A particle in a polyiamond of 40 triangles

·· ·· ·· ·· ▼A ▲B ▼C ▲D ▼E ·· ·· ··
·· ·· ·· ▼F ▲G ▼H ▲I ▼J ▲K ·· ·· ··
·· ·· ·· ▲L ▼M ▲N ▼O ▲P ▼Q ·· ·· ··
▲R ▼S ▲T ▼U ▲V ▼W ▲X ▼Y ▲Z ·· ·· ··
·· ·· ▼a ▲b ▼c ▲d ▼e ▲f ▼g ▲h ▼i ▲j
·· ·· ·· ▼k ·· ▼l ·· ▼m ▲n ·· ·· ··

These equilateral triangles of side 1 are joined along their common edges. Bound the lowest eigenvalue λ₁ of the continuum −∇² with hard walls. Which corners limit the accuracy?

Bounds are rounded outwards (lower ones down, upper ones up), and the tabulated levels μ are rounded down. Gaps come from the printed bounds.

The area is 10√3, so Faber–Krahn gives λ₁ ≥ 1.048. Along the three lattice directions, chord lengths ℓ are at most (6, 5, 5) in W; (5, 5, 4) in X, Y and e; (6, 5, 3) in I, N, O, V, b and c. Each chord costs at least π²/ℓ², |∇ψ|² is 2/3 of the three squared derivatives' sum, and no triangle, listed or not, has a smaller Σ1/ℓ² than the first, so λ₁ ≥ (2π²/3)(1/36 + 1/25 + 1/25) ≥ 0.7091.

Crouzeix–Raviart functions are linear on each triangle and match only at edge midpoints. Their lowest level μ obeys μu = 16u − 4s, where s sums u over the other edges of an edge's two triangles. By Collatz–Wielandt, the largest s/u for any positive u on the 47 inner edges bounds μ from below:

edge | u | s | s/u ≤
AB | 18 | 23 + 43 = 66 | 3.667
BC | 23 | 18 + 43 + 20 = 81 | 3.522
BH | 43 | 18 + 23 + 53 + 62 = 156 | 3.628
CD | 20 | 23 + 15 + 33 = 71 | 3.550
DE | 15 | 20 + 33 = 53 | 3.534
DJ | 33 | 20 + 15 + 55 + 30 = 120 | 3.637
FG | 31 | 53 + 59 = 112 | 3.613
GH | 53 | 43 + 31 + 59 + 62 = 195 | 3.680
GM | 59 | 31 + 53 + 50 + 81 = 215 | 3.645
HI | 62 | 43 + 53 + 55 + 77 = 228 | 3.678
IJ | 55 | 33 + 62 + 77 + 30 = 202 | 3.673
IO | 77 | 62 + 55 + 90 + 76 = 283 | 3.676
JK | 30 | 33 + 55 + 21 = 109 | 3.634
KQ | 21 | 30 + 45 = 75 | 3.572
LM | 50 | 59 + 44 + 81 = 184 | 3.680
LU | 44 | 50 + 43 + 68 = 161 | 3.660
MN | 81 | 59 + 50 + 90 + 97 = 296 | 3.655
NO | 90 | 77 + 81 + 97 + 76 = 331 | 3.678
NW | 97 | 81 + 90 + 90 + 94 = 355 | 3.660
OP | 76 | 77 + 90 + 45 + 67 = 279 | 3.672
PQ | 45 | 21 + 76 + 67 = 164 | 3.645
PY | 67 | 76 + 45 + 78 + 47 = 246 | 3.672
RS | 6 | 20 | 3.334
ST | 20 | 6 + 43 + 24 = 73 | 3.650
TU | 43 | 44 + 20 + 24 + 68 = 156 | 3.628
Ta | 24 | 20 + 43 + 25 = 88 | 3.667
UV | 68 | 44 + 43 + 90 + 72 = 249 | 3.662
VW | 90 | 97 + 68 + 72 + 94 = 331 | 3.678
Vc | 72 | 68 + 90 + 48 + 59 = 265 | 3.681
WX | 94 | 97 + 90 + 78 + 79 = 344 | 3.660
XY | 78 | 67 + 94 + 79 + 47 = 287 | 3.680
Xe | 79 | 94 + 78 + 62 + 56 = 290 | 3.671
YZ | 47 | 67 + 78 + 28 = 173 | 3.681
Zg | 28 | 47 + 36 + 20 = 103 | 3.679
ab | 25 | 24 + 48 + 20 = 92 | 3.680
bc | 48 | 72 + 25 + 20 + 59 = 176 | 3.667
bk | 20 | 25 + 48 = 73 | 3.650
cd | 59 | 72 + 48 + 62 + 33 = 215 | 3.645
de | 62 | 79 + 59 + 33 + 56 = 227 | 3.662
dl | 33 | 59 + 62 = 121 | 3.667
ef | 56 | 79 + 62 + 36 + 28 = 205 | 3.661
fg | 36 | 28 + 56 + 28 + 20 = 132 | 3.667
fm | 28 | 56 + 36 + 8 = 100 | 3.572
gh | 20 | 28 + 36 + 6 = 70 | 3.500
hi | 6 | 20 + 2 = 22 | 3.667
ij | 2 | 6 | 3.000
mn | 8 | 28 | 3.500

So μ ≥ 16 − 4×173/47 = 60/47, from YZ. Liu's bound 1/λ₁ ≤ 1/μ + (0.1893h)² allows for what such functions miss on triangles of side h. With h = 1 it gives λ₁ ≥ 1.220. From above, take a continuous piecewise linear ψ with these values on the lattice with h = 1/2, where dots lie on the wall:

                 ·   ·   ·   ·   ·   ·   ·
                   ·   2   3   3   2   ·
             ·   ·   ·   6   7   5   ·
               ·   3   8  11  10   5   ·
                 ·   9  14  14  10   4   ·
               ·   9  15  17  14   7   ·
     ·   ·   ·   8  14  18  17  11   ·
   ·   0   2   6  12  16  17  14   7   ·
 ·   ·   ·   4   8  12  14  13   9   4   ·   ·   ·
           ·   4   6   8   8   7   4   2   0   0   ·
             ·   2   ·   3   ·   2   ·   ·   ·   ·   ·
               ·   ·   ·   ·   ·   0   ·
                 ·       ·       ·   ·   ·

With Σψ² = 4804 and Σψψ′ = 12916 over neighbouring pairs, λ₁ ≤ 32(14412 − 12916)/(14412 + 12916) ≤ 1.752. On finer meshes, the same two methods give:

h | edges | μ | lower | upper | gap/upper | time
1/2 | 214 | 1.5064 | 1.486 | 1.742 | 15% | 10 ms
1/4 | 908 | 1.568 | 1.562 | 1.655 | 5.6% | 20 ms
1/8 | 3736 | 1.592 | 1.590 | 1.626 | 2.2% | 70 ms
1/16 | 15152 | 1.6016 | 1.601 | 1.615 | 0.87% | 0.8 s (also bounding λ₂ to λ₅)

The finest mesh also proves λ₂ ≥ ρ = 3.08. For a normalized trial state u of energy Λ < ρ and a field σ with div σ = −Λu, let η² = ∫|σ − ∇u|². Lehmann–Goerisch gives 1/λ₁ ≤ 1/Λ + ρη²/(Λ²(ρ − Λ)).

degree | triangles | η² | lower | upper Λ | gap/upper | time
2 | 160 | 0.0245 | 1.574 | 1.6252 | 3.2% | 10 ms
4 | 160 | 0.0060 | 1.599 | 1.612 | 0.81% | 20 ms
2 | 352, graded | 0.00341 | 1.6037 | 1.6109 | 0.45% | 20 ms
4 | 544, graded | 2.85×10⁻⁵ | 1.607801 | 1.6078616 | 0.0038% | 80 ms

At a corner of angle θ, ψ grows as r to the power 180°/θ. With degree 4 and no grading, the small triangles that touch singular corners hold these shares of η²:

corner shared by | angle | exponent | share
deflm | 300° | 3/5 | 28.0%
bcdkl | 300° | 3/5 | 24.4%
ABFGH | 300° | 3/5 | 20.9%
PQYZ | 240° | 3/4 | 8.5%
fghmn | 300° | 3/5 | 5.8%
FGLM | 240° | 3/4 | 5.8%
LSTU | 240° | 3/4 | 3.3%
DEJK | 240° | 3/4 | 1.9%
the other six together | – | – | 1.1%

The rest of the mesh holds 0.3%.